Hydrogen in a lens-shaped cavity and an electric field

Hard paraboloids keep an electron to r + z < 6 and r − z < 12, with H = −½∇² − 1/r − 0.05z, in atomic units. Enclose E, the lowest level with L_z = 2, in the 3D continuum.

Bounds are rounded outwards (lower ones down, upper ones up), as are the least and greatest ratios before they are added. Gaps come from the printed numbers.

The cavity runs from z = −6 to 3, so the free atom gives E ≥ −1/18 − 0.15.

With ξ = r + z, η = r − z and ψ = (x + iy)² f(ξ)g(η), r(H − ε)ψ/ψ = α(ξ) + β(η) − 1, where
  αf = −ξf″ − 3f′ + (−0.0125ξ² − ½εξ)f,
  βg = −ηg″ − 3g′ + (0.0125η² − ½εη)g.
For positive f and g that vanish at the wall, min α + min β ≥ 1 proves E ≥ ε, and max α + max β ≤ 1 proves E ≤ ε, since (H − ε)ψ/ψ then has one sign (Barta). Put ξ = 6t in f and η = 12t in g, with derivatives in t from now on. When a quotient's numerator and denominator are expanded in t^j(1 − t)^(n − j), it is a weighted mean of the ratios of their coefficients.

At ε = 0.21:
  αf = −(1/6)t f″ − 0.5f′ − (0.63t + 0.45t²)f, and a finite α needs f″(1) = −3f′(1),
  f = (1 − t)(14 − 5t − 5t² + 2t³) = 14 − 19t + 7t³ − 2t⁴,
  α = (9.5 + 0.68t − 11.15t² + 5.4t³ + 0.99t⁴ − 0.9t⁵)/(14 − 5t − 5t² + 2t³),
  with ratios 9.5/14 ≈ 0.6786, 48.18/65 ≈ 0.7412, 86.57/115 ≈ 0.7528, 71.03/97 ≈ 0.7323, 28.56/39 ≈ 0.7323, 4.52/6 ≈ 0.7533.
  βg = −(1/12)t g″ − 0.25g′ − (1.26t − 1.8t²)g, and a finite β needs g″(1) = −3g′(1),
  g = (1 − t)(9 − 8t − 5t² + 9t³ − 3t⁴) = 9 − 17t + 3t² + 14t³ − 12t⁴ + 3t⁵,
  β = (4.25 − 9.09t + 11.03t² + 0.65t³ − 20.34t⁴ + 19.98t⁵ − 5.4t⁶)/(9 − 8t − 5t² + 9t³ − 3t⁴),
  with ratios 4.25/9 ≈ 0.4722, 16.41/46 ≈ 0.3567, 29.33/90 ≈ 0.3259, 38.87/89 ≈ 0.4367, 20.64/49 ≈ 0.4212, 5.42/15 ≈ 0.3613, 1.08/2 ≈ 0.5400.
Since 0.678 + 0.325 > 1, E ≥ 0.21.

At ε = 0.26:
  6αf = −t f″ − 3f′ − (4.68t + 2.7t²)f,
  f = (1 − t)(18 − 6t − 5t² + t⁴) = 18 − 24t + t² + 5t³ + t⁴ − t⁵,
  α = (72 − 20.24t − 31.52t² + 4.6t³ + 13.5t⁴ − 4.68t⁵ − 2.7t⁶)/[6(18 − 6t − 5t² + t⁴)],
  with ratios 72/108 ≈ 0.6667, 411.76/612 ≈ 0.6728, 947.28/1410 ≈ 0.6718, 1116.12/1680 ≈ 0.6644, 715.78/1086 ≈ 0.6591, 240.84/360 ≈ 0.6690, 30.96/48 ≈ 0.6450.
  βg = −(1/12)t g″ − 0.25g′ − (1.56t − 1.8t²)g,
  g = (1 − t)(7 − 2t − 11t² + 11t³ − 3t⁴) = 7 − 9t − 9t² + 22t³ − 14t⁴ + 3t⁵,
  β = (2.25 − 2.67t − 3.53t² + 22.31t³ − 36.96t⁴ + 24.48t⁵ − 5.4t⁶)/(7 − 2t − 11t² + 11t³ − 3t⁴),
  with ratios 2.25/7 ≈ 0.3214, 10.83/40 ≈ 0.2708, 16.87/84 ≈ 0.2008, 26.49/87 ≈ 0.3045, 15.84/49 ≈ 0.3233, 3.52/15 ≈ 0.2347, 0.48/2 ≈ 0.2400.
Since 0.673 + 0.324 < 1, E ≤ 0.26.

Polynomials fitted to flatten α and β do better, and are checked exactly. Numerical solutions guide the fits and each ε. The ranges are taken at ε ≈ E, and gaps are relative to the rise 0.299 above the free level. Degrees 2 and 3 gave no enclosure.
degree | range of α | range of β | lower | upper | relative gap | seconds
4 | 0.027 | 0.19 | 0.217 | 0.275 | 0.19 | 0.1
6 | 5.9e-4 | 0.0088 | 0.2419 | 0.2445 | 0.0087 | 0.1
8 | 6.1e-6 | 1.9e-4 | 0.243154 | 0.243207 | 1.8e-4 | 0.2
11 | 3.6e-9 | 5.6e-7 | 0.24318055 | 0.24318071 | 5.4e-7 | 0.3
15 | 2.2e-14 | 4.5e-10 | 0.24318063235 | 0.24318063248 | 4.3e-10 | 0.3
α and β approach the separation constants 0.6895 and 0.3105 (uncertified).

Varying the coefficient of z:
coefficient of z | lower | upper
0.05 | 0.066515 | 0.066516
0 | 0.166062 | 0.166063
−0.05 | 0.243180 | 0.243181
−0.1 | 0.297208 | 0.297209
E is concave in that coefficient, so at −0.05 the chords give −1.55 ≤ ⟨z⟩ ≤ −1.08.